Freezing one spin at a time: a lower bound for a C₁₆H₁₂ dianion with three hexagons in the Hubbard model

The neutral parent is C₁₆H₁₂, with the SMILES [CH2]c1ccc2c(c1)cc([CH2])c1ccccc12. Its 16 carbons, numbered in that order, have one π orbital each, and the 18 bonds are 1–2–…–7, 8–9–10, 11–12–13–14–15–16, 2–7, 5–16, 6–8, 9–11 and 11–16. The Hamiltonian is H = −t Σ hᵢⱼ + U Σ nᵢ↑nᵢ↓, where hᵢⱼ = Σσ (c†ᵢσ cⱼσ + h.c.) hops along a bond. Here t = 1 and U = 4, so energies are in units of t.

We bound E₀, the lowest energy of this finite lattice model with 18 π electrons, from below using only 16×16 matrices.

Bounds are rounded outwards (lower ones down, upper ones up), unless marked “about”. Gaps and percentages come from the printed numbers.

The Hückel levels are ±2.476, ±2.031, ±1.675, ±1.462, ±1.178, ±0.893, ±0.783 and 0 (twice), so 18 free electrons close a shell below a gap of 0.783. Minimizing the one-body part and the interaction separately gives about −13.00. From above, the best determinant found, which breaks spin symmetry with |n↑ − n↓| up to 0.87, gives −1.896 and a matrix-product state of bond dimension 200 gives E₀ ≤ −4.271, a correlation energy of 2.375.

Every multiplet has a state with nine electrons of each spin. Write H = H↑ + H↓, where H↑ has the up spins' one-body terms and half of the interaction. The down electrons don't move in H↑ (a Falicov–Kimball model), so its minimum is found by freezing them on nine atoms, raising those by 2, and filling the lowest nine levels. H↓ has the same minimum. There are 11,440 patterns, and all were bounded in interval arithmetic in 1.4 s. These are the lowest eight and the highest two. A bond is cut if just one of its ends holds a frozen electron.

frozen on | equivalent patterns | bonds cut | moving electrons there | energy ≥
{2, 4, 5, 6, 9, 11, 12, 14, 16} | 1 | 12 | 3.02 | −3.1150
{2, 4, 6, 9, 11, 12, 13, 14, 16} | 1 | 13 | 3.05 | −3.1058
{2, 4, 6, 9, 11, 12, 14, 15, 16} | 1 | 13 | 3.06 | −3.0884
{2, 4, 5, 6, 9, 12, 13, 14, 16} | 1 | 13 | 3.04 | −3.0865
{2, 4, 5, 6, 9, 12, 14, 15, 16} | 1 | 13 | 3.06 | −3.0717
{2, 4, 6, 9, 12, 13, 14, 15, 16} | 1 | 14 | 3.09 | −3.0645
{2, 3, 4, 6, 9, 11, 12, 14, 16} | 1 | 13 | 3.06 | −3.0582
{2, 4, 6, 9, 11, 13, 14, 15, 16} | 1 | 13 | 3.07 | −3.0447
{1, 2, 3, 4, 8, 9, 10, 14, 15} | 1 | 6 | 3.55 | −1.4988
{1, 2, 6, 7, 8, 9, 10, 14, 15} | 1 | 5 | 3.48 | −1.4690

With {2, 4, 5, 6, 9, 11, 12, 14, 16} frozen, the filled levels are −1.338, −1.104, −0.930, −0.463, −0.438, −0.232, 0, 0.493 and 0.898, and the next is 2.317. Before rounding, the filled levels add up to the table's first energy, so E₀ ≥ 2×(−3.1150) = −6.2300. That closes 78% of the distance from −13.00 to the upper bound and leaves 82% of the correlation energy.

Nothing yet makes the frozen and the moving electrons share one density, as the two spins do at Sᶻ = 0 in any multiplet. Adding Σ wᵢ(nᵢ↑ − nᵢ↓) to H↑ and subtracting it from H↓ leaves H unchanged, and keeps the halves mirror images. A moving electron now pays wᵢ and a frozen one −wᵢ. The table gives densities per spin and atom for the pattern above, each rounded on its own, and tuned values of w, with w₁ = 0.

atom | frozen | moving | trial state | w
1 | 0 | 0.91 | 0.58 | 0
2 | 1 | 0.25 | 0.57 | −0.22
3 | 0 | 0.83 | 0.55 | −0.13
4 | 1 | 0.28 | 0.55 | −0.15
5 | 1 | 0.54 | 0.59 | −0.18
6 | 1 | 0.30 | 0.57 | −0.21
7 | 0 | 0.84 | 0.61 | −0.09
8 | 0 | 0.85 | 0.61 | −0.09
9 | 1 | 0.29 | 0.57 | −0.2
10 | 0 | 0.91 | 0.58 | −0.01
11 | 1 | 0.53 | 0.54 | −0.19
12 | 1 | 0.28 | 0.53 | −0.16
13 | 0 | 0.81 | 0.54 | −0.16
14 | 1 | 0.22 | 0.53 | −0.17
15 | 0 | 0.82 | 0.54 | −0.15
16 | 1 | 0.34 | 0.55 | −0.19

lowest patterns now | bonds cut | filled levels' sum ≥ | Σw over the pattern | energy ≥
{2, 4, 6, 7, 10, 11, 13, 15, 16} | 13 | −3.9557 | −1.37 | −2.5857
{1, 4, 6, 7, 8, 9, 10, 13, 16} | 11 | −3.6837 | −1.1 | −2.5837
{2, 5, 8, 10, 11, 13, 14, 15, 16} | 11 | −3.9411 | −1.36 | −2.5811
{2, 5, 8, 10, 11, 12, 13, 15, 16} | 11 | −3.9297 | −1.35 | −2.5797
{1, 2, 4, 7, 8, 9, 10, 13, 16} | 11 | −3.6894 | −1.11 | −2.5794
{2, 4, 6, 10, 11, 12, 13, 15, 16} | 13 | −4.0191 | −1.44 | −2.5791

So E₀ ≥ 2×(−2.5857) = −5.1714, and the gap shrinks by 54%, to 38% of the correlation energy. For other U and electron numbers N the same steps give:

U | N | a lowest pattern at w = 0 | bonds cut | E₀ ≥ | with tuned w | E₀ ≤ (determinant)
−4 | 18 | {1, 3, 5, 7, 8, 10, 11, 13, 15} | 18 | −47.626 | −47.059 | −44.281
0.5 | 18 | {2, 4, 6, 9, 11, 12, 13, 14, 16} | 13 | −18.791 | −18.518 | −18.414
2 | 18 | {2, 4, 6, 9, 11, 12, 13, 14, 16} | 13 | −12.859 | −11.998 | −10.714
8 | 18 | {2, 4, 5, 6, 9, 11, 12, 14, 16} | 12 | 4.515 | 5.536 | 9.513
16 | 18 | {2, 4, 5, 6, 9, 11, 12, 14, 16} | 12 | 22.606 | 23.341 | 27.012
4 | 16 | {3, 5, 7, 8, 10, 11, 13, 15} | 17 | −11.202 | −11.202 | −8.281
4 | 20 | {2, 5, 6, 9, 11, 12, 13, 14, 15, 16} | 8 | 0.485 | 1.663 | 4.813